The ground-state spin of Fe₁₀ as a 10-site fragment of the triangular lattice

Sites 1, 2, 4, 7, 9, 10 are Fe³⁺ (s = 5/2); sites 3, 5, 6, 8 are Fe²⁺ (s = 2). H = Σ J Sᵢ·Sⱼ over 13 bonds (model values, cm⁻¹):
J = 50 on 1–4, 2–7, 4–9, 7–10
J = 10 on 1–5, 2–6, 3–4, 4–5, 5–9, 6–7, 6–10, 7–8
J = −2 on 5–6
Without diagonalizing, which total spin from 0 to 23 has the least energy E(S)? M is the total Sᶻ.

Bounds are rounded outwards (lower ones down, upper ones up). Differences and the percentage come from the printed bounds.

Lieb–Mattis fails on the loop 1–4–5–1, with its 3 antiferromagnetic bonds. A best collinear state turns 4, 5, 6, 7 down and frustrates 4–5, 6–7, for an energy −1658 + 2×100 = −1458 and |M| = 5.

S(A) sums the spins on the sites A, and a ⊗ b → c gives the sizes of two spins and of their sum. In a coupled state Sᵢ acts as gᵢS(A) (projection theorem), with g = 1 at first. Joining A to B adds the energy K times the product S(A)·S(B), where K = Σ J gᵢgⱼ over the bonds between them:
  Align S(1,9) to 5: g = 1/2.
  Align S(2,10) to 5: g = 1/2.
  S(2,10) with S₇, 5 ⊗ 5/2 → 5/2: product (8.75 − 30 − 8.75)/2 = −15, K = 2×50×(1/2) = 50, energy −750; g scales by (30 − 15)/8.75 = 12/7 and −5/7.
  S(2,7,10) with S₈, 5/2 ⊗ 2 → 9/2: product (24.75 − 8.75 − 6)/2 = 5, K = 10×(−5/7) = −50/7, energy −250/7; g scales by (8.75 + 5)/24.75 = 5/9 and 4/9.
  S(1,9) with S₄, 5 ⊗ 5/2 → 5/2: product (8.75 − 30 − 8.75)/2 = −15, K = 2×50×(1/2) = 50, energy −750; g scales by (30 − 15)/8.75 = 12/7 and −5/7.
  S(2,7,8,10) with S₆, 9/2 ⊗ 2 → 5/2: product (8.75 − 24.75 − 6)/2 = −11, K = 2×10×(10/21) + 10×(−25/63) = 50/9, energy −550/9; g scales by (24.75 − 11)/8.75 = 11/7 and −4/7.
  S(1,4,9) with S₃, 5/2 ⊗ 2 → 9/2: product (24.75 − 8.75 − 6)/2 = 5, K = 10×(−5/7) = −50/7, energy −250/7; g scales by (8.75 + 5)/24.75 = 5/9 and 4/9.
  S(1,3,4,9) with S₅, 9/2 ⊗ 2 → 5/2: product (8.75 − 24.75 − 6)/2 = −11, K = 2×10×(10/21) + 10×(−25/63) = 50/9, energy −550/9; g scales by (24.75 − 11)/8.75 = 11/7 and −4/7.
  S(1,3,4,5,9) with S(2,6,7,8,10), 5/2 ⊗ 5/2 → 5: product (30 − 8.75 − 8.75)/2 = 6.25, K = −2×(−4/7)×(−4/7) = −32/49, energy −200/49.
So min E ≤ −2×750 − 2×250/7 − 2×550/9 − 200/49 < −1697.7, with S = 5. A matrix-product state certifies E(5) ≤ −1715. Any sector with a lower bound above that is out.

Split H − 55M into solvable pieces, whose minima add up to a lower bound. M′ is a piece's own M:
  5 S₁·S₅ − 17.5M′ is least at 5/2 ⊗ 2 → 5/2: 5×(−3) − 17.5×(5/2) = −58.75; likewise S₂·S₆, S₅·S₉ and S₆·S₁₀
  −2 S₅·S₆ is least at 2 ⊗ 2 → 4: 2×(−4) = −8
  2.5 S₄·S(1,3) − 7.5M′ is least at 5/2 ⊗ 9/2 → 2: 2.5×(−13.75) − 7.5×2 = −49.375; likewise S₄·S(3,9), S₇·S(2,8) and S₇·S(8,10)
  37.5 S₄·S(1,9) is least at 5/2 ⊗ 5 → 5/2: 37.5×(−15) = −562.5; likewise S₇·S(2,10)
  5 S₄·S(1,3,9) − 20M′ is least at 5/2 ⊗ 7 → 9/2: 5×(−20) − 20×(9/2) = −190; likewise S₇·S(2,8,10)
  2.5 S(1,4,5)² − 10M′ is least at spin 1: 2.5×2 − 10×1 = −5; likewise S(2,6,7)², S(4,5,9)² and S(6,7,10)²
Bonds in several pieces get their full J: 37.5 + 2×5 + 2.5 = 50 on 1–4; 2×5 = 10 on 1–5, 4–5; 5 + 2×2.5 = 10 on 3–4 (and bonds equivalent by symmetry). The pieces' fields total 20 + 17.5 + 10 + 7.5 = 55 on 1, 2, 9, 10; 20 + 2×7.5 = 35 on 3, 8; 20 + 2×10 + 2×7.5 = 55 on 4, 7; 2×17.5 + 2×10 = 55 on 5, 6. The field missing on single spins costs at most 2×20×2 = 80. Subtract the squares' s(s+1) terms, 235. The sum is −4×58.75 − 8 − 4×49.375 − 2×562.5 − 2×190 − 4×5 − 80 − 235 = −2280.5, so at M = S, E(S) ≥ −2280.5 + 55S. That reaches −1715 at S ≈ 10.28, and excludes S ≥ 11.

A moment bound minimizes ⟨H⟩ requiring only ⟨O†O⟩ ≥ 0 for spin polynomials O of a given degree (at degree 3, scalars and vectors on connected sites), and that S² acts as S(S+1) in the moments used. Optimality adds two facts about a sector's lowest state: ⟨[H, Sᵢ·Sⱼ×Sₖ]⟩ = 0, and ⟨[O, [H, O]]⟩ ≥ 0 for O = Σ c Sᵢ·Sⱼ. Certified bounds on E(S) (costs are for S = 5), with a dash where one wasn't run:
S | multiplets | degree 1 (17 moments, <0.1 s) ≥ | degree 2 (290, 0.2 s) ≥ | + optimality (290, 0.3 s) ≥ | + degree 3 (850, 0.9 s) ≥ | trial ≤
0 | 41,200 | −2029.0 | −1707.1 | – | – | –
1 | 119,340 | −2034.3 | −1708.0 | – | – | –
2 | 185,400 | −2038.3 | −1709.6 | – | – | –
3 | 233,500 | −2042.3 | −1711.5 | – | – | –
4 | 260,520 | −2046.3 | −1713.6 | −1713.6 | −1712.8 | −1712.7
5 | 266,360 | −2050.2 | −1715.8 | −1715.7 | −1715.1 | −1715.0
6 | 253,626 | −2044.0 | −1701.5 | −1701.4 | −1699.8 | −1699.2
7 | 226,854 | −2027.7 | −1683.5 | – | – | –
8 | 191,495 | −2008.6 | −1661.7 | – | – | –
9 | 152,915 | −1986.2 | −1635.9 | – | – | –
10 | 115,605 | −1960.4 | −1605.9 | – | – | –
The spins not listed are already excluded.

Degree 1 removes none; degree 2 removes S = 0 to 4 and 6 to 10. E(5) is enclosed to 0.1 cm⁻¹ (0.0058% of 1715). So the ground state has S = 5, as the collinear state suggests. The lowest level of another spin lies between −1712.8 + 1715 = 2.2 and −1712.7 + 1715.1 = 2.4 cm⁻¹ higher.

Uncertified mean ⟨Sᶻᵢ⟩ at M = S = 5 in the last relaxation (trial state in brackets): 1.87 (1.87) on {1,2,9,10}, 1.90 (1.90) on {3,8}, −1.66 (−1.66) on {4,7}, −1.48 (−1.48) on {5,6}.